Casimir inequalities for a spin-1 Heisenberg strip with three sites, one square and one pendant spin per cell

Each cell n ∈ ℤ has spins aₙ, bₙ and cₙ of length 1 (ħ = 1), and

H = Σₙ [3 (aₙ·bₙ + aₙ·cₙ + cₙ·aₙ₊₂) + 2 cₙ·cₙ₊₁].

Bound the ground-state energy per cell, e, in exact rationals by adding angular momenta.

Bounds and percentage ranges are rounded outwards (lower ends down, upper ends up). The gap and percentages come from the printed bounds.

Averaged over n, let x = ⟨aₙ·bₙ⟩, y = ⟨aₙ·cₙ + cₙ·aₙ₊₂⟩/2 and z = ⟨cₙ·cₙ₊₁⟩, so that e = 3x + 6y + 2z. A block here is two groups of spins, with one coupling inside each and one between them. The pairs in a group of total length A add up to [A(A + 1) − Σs(s + 1)]/2, and groups of lengths A ≥ B have a scalar product in [−B(A + 1), AB]. A block's lowest level, averaged over its images under the lattice's symmetries, is a linear inequality on the means, and a linear program combines these.

Single bonds give x ≥ −2, y ≥ −2 and z ≥ −2, so e ≥ −6 − 12 − 4 = −22.

Blocks of three spins:
- a₁·(b₁ + c₁) ≥ −1×(2 + 1), so x + y ≥ −3 (the last optimum had −4).
- c₁·(a₁ + a₃) ≥ −1×(2 + 1), so y ≥ −3/2 (was −2).
- c₂·(c₁ + a₂) ≥ −1×(2 + 1), so y + z ≥ −3 (was −4).
Then e = 3(x + y) + y + 2(y + z) ≥ −9 − 3/2 − 6 = −33/2 = −16.5. An optimal point is x = −3/2, y = −3/2, z = −3/2.

Blocks of four spins:
- a₃·(c₁ + b₃ + c₃) ≥ −1×(3 + 1), so x + 2y ≥ −4 (was −9/2).
- c₂·(c₁ + a₂ + c₃) ≥ −1×(3 + 1), so y + 2z ≥ −4 (was −9/2).
Then e = (x + y) + 2(x + 2y) + (y + 2z) ≥ −3 − 8 − 4 = −15. An optimal point is x = −2, y = −1, z = −3/2. Such blocks of five or six gain nothing in x, y and z alone.

All two-group blocks of up to six among nine consecutive spins (ordered a₁, b₁, c₁, a₂, …), with 18 unknowns, stay at −15.

From above, take products of blocks in which two groups at full length are coupled to their least total spin. The projection theorem gives the moments, and a bond between blocks has their product. Periods of 1, 2 and 3 cells were searched.
- Single spins, repeated every two cells: point a₁, b₂, c₂ up and b₁, c₁, a₂ down. Then x = −1, y = −1 and z = −1, so e ≤ −11.
- Pairs: nothing lower was found.
- Up to five spins, repeated every two cells: couple b₁ + c₁ (spin 2) with a₁ to total spin 1, pointing up, so that, for example, ⟨a₁·b₁⟩ = −3/2, ⟨bᶻ₁⟩ = 3/4 and ⟨aᶻ₁⟩ = −1/2; likewise b₂ + c₂ with a₂, pointing down. Then x = −3/2, y = (−2×3/2 − 2×3/8)/4 = −15/16 and z = −9/16, so e ≤ −45/4 = −11.25.

Numerically, weighted clusters of 8 spins certify e ≥ −14.259 (0.1 s for the best cluster tried), and a matrix-product state of bond dimension 32 certifies e ≤ −13.597 (2 s). The gap between the rational bounds −15 and −45/4 is 3.75, about 28% of |e| ≈ 13.597. By the numerical bounds, the rational lower bound's own error is 19 to 38% of that gap.

The matrix-product state has x = −1.4931, y = −1.1525 and z = −1.1015 (uncertified). Its excess over −15, which includes its own error, is the sum of each inequality's slack times its multiplier:

inequality | slack | multiplier | product
x + y ≥ −3 | 0.3544 | 1 | 0.3544
x + 2y ≥ −4 | 0.2019 | 2 | 0.4038
y + 2z ≥ −4 | 0.6445 | 1 | 0.6445

These products, from the rounded means, add up to 1.4027.